Free energy of a lattice gas with plaquette interactions

Each site of the infinite square lattice is empty (0) or occupied (1). Every 2×2 block has Boltzmann weight 2 with no particle or just an adjacent pair; 1 with one particle, just a diagonal pair or three particles; and is otherwise forbidden. Bound κ = lim Z^(1/N), where Z sums these weights on a rectangle of N sites with free boundaries. The free energy per site is −kT ln κ.

Bounds are rounded outwards (lower ones down, upper ones up), and the gaps between them come from the printed numbers.

Let λₙ and μₙ be the growth factors of Z per row on an open strip and on a cylinder, with rows of n sites. Building Z column by column instead uses a matrix S that is symmetric, because the weights are mirror symmetric. Rayleigh's principle for S, with half of a strip as trial vector, gives κ^(n−m) ≥ λₙ/λₘ for odd m < n, and tr Sⁿ gives κⁿ ≤ μₙ for even n (Calkin–Wilf).

Each growth factor is the top eigenvalue of a transfer matrix T. Rows equivalent under spatial symmetry form one class. Entry (i, j) sums the weights of all rows of class j that can follow one of class i. Rows that are forbidden, or that nothing can follow, are left out.

Strip of 1, on 0, 1: T = [1 1; 1 1], so λ₁ = 2.
Strip of 2, on 00, 01, 11: T = [2 2 2; 1 3 1; 2 2 0] has the characteristic factor x³ − 5x² − 2x + 8, so λ₂ ≈ 5.0839.
Cylinder of 2, joined both ways round, on 00, 01, 11: T = [4 2 4; 1 5 1; 4 2 0] has the characteristic factor x³ − 9x² + 72, so μ₂ ≈ 7.8237.
Strip of 3, on 000, 001, 010, 011, 101, 111: T = [4 4 1 4 1 4; 2 5 1 3 2 2; 1 2 4 4 1 1; 2 3 2 1 1 0; 1 4 1 2 4 1; 4 4 1 0 1 0] maps (17, 14, 11, 9, 12, 11) to (227, 188, 148, 119, 161, 147), so 119/9 ≤ λ₃ ≤ 148/11. Numerically, λ₃ ≈ 13.379.
Cylinder of 3, on 000, 001, 011, 111: T = [8 6 6 8; 2 10 6 2; 2 6 2 0; 8 6 0 0] maps (56, 34, 19, 35) to (1046, 636, 354, 652), so 652/35 ≤ μ₃ ≤ 636/34. Numerically, μ₃ ≈ 18.677.
Strip of 4, on 0000, 0001, 0010, 0011, 0101, 0110, 0111, 1001, 1011, 1111: T = [8 8 4 8 2 2 8 2 4 8; 4 10 3 4 3 2 6 4 5 4; 2 3 9 6 5 2 5 1 4 2; 4 4 6 4 3 1 2 1 2 0; 1 3 5 3 9 2 3 2 5 1; 2 4 4 2 4 0 0 2 2 0; 4 6 5 2 3 0 0 2 1 0; 2 8 2 2 4 2 4 8 4 2; 2 5 4 2 5 1 1 2 1 0; 8 8 4 0 2 0 0 2 0 0] maps (23, 19, 15, 12, 13, 9, 11, 16, 10, 13) to (800, 664, 530, 412, 454, 310, 386, 560, 352, 454), so 412/12 ≤ λ₄ ≤ 530/15. Numerically, λ₄ ≈ 34.936.
Cylinder of 4, on 0000, 0001, 0011, 0101, 0111, 1111: T = [16 16 16 2 16 16; 4 21 12 5 13 4; 4 12 6 4 4 0; 1 10 8 17 10 1; 4 13 4 5 1 0; 16 16 0 2 0 0] maps (58, 38, 21, 27, 20, 33) to (2774, 1809, 1002, 1298, 965, 1590), so 1809/38 ≤ μ₄ ≤ 965/20. Numerically, μ₄ ≈ 47.825.
Cylinder of 6, on 000000, 000001, 000011, 000101, 000111, 001001, 001011, 001111, 010101, 010111, 011011, 011111, 111111: T = [64 96 96 24 96 12 48 96 2 24 12 96 64; 16 92 56 41 56 20 64 56 5 33 12 60 16; 16 56 28 28 24 12 38 24 4 20 4 16 0; 4 41 28 77 32 17 68 28 17 42 12 33 4; 16 56 24 32 24 17 32 16 5 12 1 4 0; 4 40 24 34 34 66 80 40 8 24 12 24 4; 4 32 19 34 16 20 35 9 10 14 4 4 0; 16 56 24 28 16 20 18 4 4 4 0 0 0; 1 15 12 51 15 12 60 12 65 51 12 15 1; 4 33 20 42 12 12 28 4 17 9 1 1 0; 4 24 8 24 2 12 16 0 8 2 2 0 0; 16 60 16 33 4 12 8 0 5 1 0 0 0; 64 96 0 24 0 12 0 0 2 0 0 0 0] maps (39, 26, 15, 19, 14, 18, 10, 12, 14, 10, 6, 11, 18) to (12628, 8511, 4708, 6040, 4442, 5906, 3309, 3880, 4423, 3169, 1904, 3483, 5692), so 4708/15 ≤ μ₆ ≤ 3309/10. Numerically, μ₆ ≈ 322.42.

Each eigenvalue lies between a Rayleigh quotient and the largest ratio (Tv)ᵢ/vᵢ of a positive vector (Collatz–Wielandt), and what follows uses those enclosures unrounded, or the exact values. The table skips some odd n, takes the best m, and gives the least gap so far in ln κ over the estimated entropy, Δ ≈ 0.562 per site.
n | m | κ ≥ | κ ≤ | gap/Δ | time
2 | 1 | 2.5419 | 2.7971 | 17% | <0.01 s
3 | 1 | 2.5863 | – | 14% | <0.01 s
4 | 3 | 2.6113 | 2.6298 | 1.3% | <0.01 s
5 | 3 | 2.6149 | – | 1.0% | <0.01 s
6 | 5 | 2.6169 | 2.6187 | 0.12% | <0.01 s
8 | 7 | 2.61749 | 2.61766 | 0.012% | <0.01 s
10 | 9 | 2.617545 | 2.617563 | 0.0012% | 0.01 s
12 | 11 | 2.6175499 | 2.6175520 | 0.00014% | 0.04 s
14 | 13 | 2.61755045 | 2.61755070 | 1.7×10⁻⁵% | 0.2 s
16 | 15 | 2.617550507 | 2.617550539 | 2.2×10⁻⁶% | 0.7 s

Parity matters here: λ₃/λ₂ = 2.632 exceeds κ. The trial vector may also weight the states 0, 1 along each side of the strip: (4, 3) lifts √(λ₃/λ₁) from 2.5863 to 2.6103, and (4, 3) lifts √(λ₅/λ₃) from 2.61495 to 2.61733.

Altogether 0.962238959 ≤ ln κ ≤ 0.962238972. With all weights raised to the powers 1 ∓ 0.0005, μ₁₆ gives κ ≤ 2.617026268 and κ ≤ 2.618075040. As ln κ is convex in that power, chords to κ ≥ 2.617550507 bound its slope, the mean log weight per site: 0.40059 ≤ ⟨ln w⟩ ≤ 0.40075. So the entropy has 0.56148 ≤ ln κ − ⟨ln w⟩ ≤ 0.56165.